Two-electron density-matrix bounds for NiF₆²⁻, (12e, 9o)

The model geometry is Oh, with these bond lengths in Å: each Ni–F 1.78. H is the Coulomb Hamiltonian of 12 electrons in the 9 natural orbitals of a ¹Ag CASSCF/def2-SVP solution, with 36 inner orbitals (9 ag, 2 b₁g, 2 b₂g, 2 b₃g, 7 b₁u, 7 b₂u, 7 b₃u) kept full. This finite model is defined by its integrals in double precision, and its lower bounds say nothing about the continuum.

Orbitals (D2h labels; main atomic weights; outer means beyond the valence shells):
1 (ag): σ(Ni–F); F 2p 96%
2 (b₁g), 3 (b₂g), 4 (b₃g): Ni 3d
5 (ag): σ(Ni–F3, Ni–F6); F3/F6 2p 42%, Ni 3d 37%
6 (ag): σ(Ni–F); Ni 3d 37%, F2/F5 2p 33%
7 (ag): σ*(Ni–F); Ni 3d 60%, F2/F5 2p 20%
8 (ag): σ*(Ni–F3, Ni–F6); Ni 3d 60%, F3/F6 2p 24%
9 (ag): partly outer Ni s

The determinant Φ with occupations |222222000⟩ lies at −2102.5518 hartree. E is H's lowest singlet eigenvalue, in millihartree (mEh) from there, and −E will be called the correlation energy. How closely does each positivity condition bound E, and what does it forbid?

Energy bounds are rounded outwards (lower ones down, upper ones up). The gaps and percentages that follow come from the printed numbers, and are rounded down where marked ≥.

⟨H⟩ is linear in the one- and two-electron density matrices (the moments), so its minimum under conditions that every state obeys is a lower bound, here certified in interval arithmetic. The minimizing moments are called the optimum. With annihilators a, occupations n = a†a and their total N, ⟨B†B⟩ ≥ 0 for any linear combination B of monomials aa (D), a†a† (Q) or a†a (G). For aaa (T1) or a†aa (T2), the three-electron terms cancel in ⟨B†B + BB†⟩ ≥ 0. The moments are spin-invariant, and obey the sum rules ⟨X(N − 12)⟩ = ⟨XS_z⟩ = 0 for X = 1 or a†a. So the 12 electrons form 21 singlet and 45 triplet pairs, and the 6 holes 6 and 9. The 612 distinct moments fill blocks of these sizes.
operators | Ag | B₁g | B₂g | B₃g
D, Q, spin 0 | 24 | 7 | 7 | 7
D, Q, spin 1 | 15 | 7 | 7 | 7
G, spin 0 | 39 | 14 | 14 | 14
G, spin 1 | 39 | 14 | 14 | 14
T1, spin 1/2 | 90 | 50 | 50 | 50
T1, spin 3/2 | 21 | 21 | 21 | 21
T2, spin 1/2 | 276 | 151 | 151 | 151
T2, spin 3/2 | 111 | 71 | 71 | 71

H couples Φ by V = 258 mEh to a function with occupations |222211110⟩ that lies Δ = 1181 above it, so those two alone reach about Δ/2 − √(V² + Δ²/4) = −54. Full CI (714 ¹Ag functions) gives a state Ψ with the leading weights |222222000⟩ 0.887, |222211110⟩ 0.032, |222220200⟩ 0.024, |222202020⟩ 0.024, |222022020⟩ 0.0034, |220222200⟩ 0.0029 and occupations 1.991, 1.989, 1.989, 1.989, 1.903, 1.903, 0.115, 0.115, 0.006. Ψ proves E ≤ −127.769 and is numerically exact, so a lower bound's gap to that is its own slack. Among cheaper upper bounds, CISD (73 functions) gives −112.5, CISDT (227 functions) gives −124.8 and CISDTQ (488 functions) gives −127.55.

In the ladder, Pauli caps each spin orbital at one electron. An eigenvalue is the least value of a condition's mean square over B with coefficients of norm 1, and the last column has those below −10⁻⁵ of the next two conditions, at each optimum.
conditions | E ≥ | gap | gap over −E | seconds | eigenvalues
D | −10046 | 9918.231 | 7763% | 0.2 | Q −2.8, G −14
D+Pauli | −9661 | 9533.231 | 7461% | 0.2 | Q −1.0, G −8.8
DQ | −823 | 695.231 | 544% | 0.3 | G −1.4, T1 −0.41
DG | −196.7 | 68.931 | 54% | 0.4 | Q −0.31, T1 −0.31
DQG | −143.01 | 15.241 | 12% | 0.5 | T1 −0.0062, T2 −0.022
DQG+T1 | −140.33 | 12.561 | 9.8% | 1.3 | T2 −0.015
DQG+T2 | −129.645 | 1.876 | 1.5% | 8.0 | –
DQG+T1+T2 | −129.645 | 1.876 | 1.5% | 9.2 | –

D alone lets orbital 1 [σ(Ni–F)] hold 3.64 electrons, and Pauli closes 3.9% of the D gap.

The D+Pauli optimum violates Q, for example on orbital 1 [σ(Ni–F)]. For B = a†₁↑a†₁↓, B†B = (1−n₁↑)(1−n₁↓) = 1 − n₁↑ − n₁↓ + n₁↑n₁↓ has the mean 0.001 in Ψ, but −0.916 in that optimum. In all, Q closes 93% of the D+Pauli gap. Imposing this inequality alone gives E ≥ −9090, or 6.5% of the gain from Q.

The DQ optimum violates G, for example on orbitals 6 [σ(Ni–F)], 7 [σ*(Ni–F)] and 9 [partly outer Ni s]. Take B₁ = a†₆↑a₉↓ and B₂ = a†₇↑a₉↓.
rounded mean of | Ψ | DQ
B₁†B₁ = (1−n₆↑)n₉↓ = n₉↓ − n₆↑n₉↓ | 0.001 | 0.158
B₂†B₂ = (1−n₇↑)n₉↓ = n₉↓ − n₇↑n₉↓ | 0.002 | −0.007
B₁†B₂ = −n₉↓a†₇↑a₆↑ | 0.000 | 0.230
The last column's −0.007 for B₂ is already impossible, and the cross term makes it worse. For B = B₁ − B₂, ⟨B†B⟩ = 0.158 − 0.007 − 2×0.230 = −0.309, against 0.003 in Ψ. In all, G closes 98% of the DQ gap. Imposing this 2×2 block alone gains next to nothing. All of G on these 3 orbitals gives E ≥ −814, or 1.3% of the gain from G.

The DG optimum violates Q, for example on orbitals 2, 4 [Ni 3d]. Take B₁ = a†₄↑a†₄↓ and B₂ = a†₂↑a†₂↓.
rounded mean of | Ψ | DG
B₁†B₁ = (1−n₄↑)(1−n₄↓) = 1 − n₄↑ − n₄↓ + n₄↑n₄↓ | 0.005 | −0.021
B₂†B₂ = (1−n₂↑)(1−n₂↓) = 1 − n₂↑ − n₂↓ + n₂↑n₂↓ | 0.005 | −0.021
B₁†B₂ = a₄↓a₄↑a†₂↑a†₂↓ = a†₂↑a†₂↓a₄↓a₄↑ | 0.004 | −0.062
The last column's −0.021 for B₁ is already impossible, and the cross term makes it worse. For B = B₁ + B₂, ⟨B†B⟩ = −0.021 − 0.021 − 2×0.062 = −0.166, against 0.018 in Ψ. In all, Q closes 78% of the DG gap. Imposing this 2×2 block alone gives E ≥ −194.7, or 3.7% of the gain from Q. All of Q on these 2 orbitals gives E ≥ −194.7, or 3.7% of that gain.

The DQG optimum violates T1, for example on orbitals 1, 6 [σ(Ni–F)] and 9 [partly outer Ni s]. For B = a₉↓a₆↑a₁↑ (braces are anticommutators), {B†, B} = n₁↑n₆↑n₉↓ + (1−n₁↑)(1−n₆↑)(1−n₉↓) = 1 − n₁↑ − n₆↑ − n₉↓ + n₁↑n₆↑ + n₁↑n₉↓ + n₆↑n₉↓ has the mean 0.0012 in Ψ, but −0.0011 in that optimum. In all, T1 closes 18% of the DQG gap. Imposing this inequality alone gives E ≥ −142.87, or 5.2% of the gain from T1. All of T1 on these 3 orbitals gives E ≥ −142.83, or 6.7% of that gain.

The DQG optimum violates T2, for example on orbitals 4 [Ni 3d], 5 [σ(Ni–F3, Ni–F6)] and 8 [σ*(Ni–F3, Ni–F6)]. Take B₁ = a†₈↓a₅↑a₄↑ and B₂ = a†₄↓a₈↑a₅↑.
rounded mean of | Ψ | DQG
{B₁†, B₁} = n₄↑n₅↑(1−n₈↓) + (1−n₄↑)(1−n₅↑)n₈↓ = n₈↓ + n₄↑n₅↑ − n₄↑n₈↓ − n₅↑n₈↓ | 0.923 | 0.911
{B₂†, B₂} = (1−n₄↓)n₅↑n₈↑ + n₄↓(1−n₅↑)(1−n₈↑) | 0.007 | 0.009
{B₁†, B₂} = [n₅↑ + (1−n₅↑)]a†₄↑a†₄↓a₈↓a₈↑ = a†₄↑a†₄↓a₈↓a₈↑ | −0.059 | −0.109
In the last column the cross term's size exceeds the Cauchy–Schwarz limit √(0.911×0.009) = 0.091. For B = B₁ + 7B₂, ⟨B†B + BB†⟩ = 0.911 + 49×0.009 − 14×0.109 = −0.174, against 0.440 in Ψ. In all, T2 closes 88% of the DQG gap. Imposing this 2×2 block alone gives E ≥ −142.91, or 0.7% of the gain from T2. All of T2 on these 3 orbitals gives E ≥ −142.84, or 1.3% of that gain.

The DQG+T1 optimum violates T2, for example on orbitals 5 [σ(Ni–F3, Ni–F6)], 6 [σ(Ni–F)], 7 [σ*(Ni–F)] and 8 [σ*(Ni–F3, Ni–F6)]. Take B₁ = a†₅↓a₈↑a₆↑ and B₂ = a†₈↓a₈↑a₇↑.
rounded mean of | Ψ | DQG+T1
{B₁†, B₁} = (1−n₅↓)n₆↑n₈↑ + n₅↓(1−n₆↑)(1−n₈↑) = n₅↓ − n₅↓n₆↑ − n₅↓n₈↑ + n₆↑n₈↑ | 0.0530 | 0.0641
{B₂†, B₂} = n₇↑n₈↑(1−n₈↓) + (1−n₇↑)(1−n₈↑)n₈↓ | 0.0125 | 0.0060
{B₁†, B₂} = [n₈↑ + (1−n₈↑)]a†₆↑a†₈↓a₇↑a₅↓ = a†₆↑a†₈↓a₇↑a₅↓ | 0.0229 | 0.0246
In the last column the cross term's size exceeds the Cauchy–Schwarz limit √(0.0641×0.0060) = 0.0196. For B = B₁ − 2B₂, ⟨B†B + BB†⟩ = 0.0641 + 4×0.0060 − 4×0.0246 = −0.0103, against 0.0114 in Ψ. In all, T2 closes 85% of the DQG+T1 gap. Imposing this 2×2 block alone gives E ≥ −140.21, or 1.1% of the gain from T2. All of T2 on these 4 orbitals gives E ≥ −138.99, or 13% of that gain.

The optima's moments, here and above, are uncertified. In this selection, n with no arrow counts both spins, and S is an orbital's spin.
rounded mean of | Ψ | DQG+T1+T2 | DQG+T1 | DQG | DQ
n₁ | 1.991 | 1.991 | 1.988 | 1.988 | 1.677
n₂, n₃, n₄ | 1.989 | 1.987 | 1.973 | 1.971 | 1.699
n₅, n₆ | 1.903 | 1.898 | 1.888 | 1.887 | 1.528
n₇, n₈ | 0.115 | 0.123 | 0.154 | 0.158 | 0.756
n₉ | 0.006 | 0.007 | 0.008 | 0.010 | 0.659
a†₈↑a†₈↓a₅↓a₅↑ | −0.151 | −0.152 | −0.170 | −0.172 | −0.230
a†₈↑a†₈↓a₄↓a₄↑ | −0.059 | −0.062 | −0.102 | −0.109 | −0.048
a†₇↑a†₇↓a₃↓a₃↑ | −0.054 | −0.057 | −0.087 | −0.093 | −0.038
S₅·S₈ | −0.024 | −0.023 | −0.020 | −0.019 | −0.022
S₇·S₈ | −0.012 | −0.012 | −0.016 | −0.015 | 0.085

So −129.645 ≤ E ≤ −127.769. CISD provably holds at least 112.5/143.01 ≥ 78.6% of the correlation energy by DQG, and 112.5/129.645 ≥ 86.7% by DQG+T1+T2.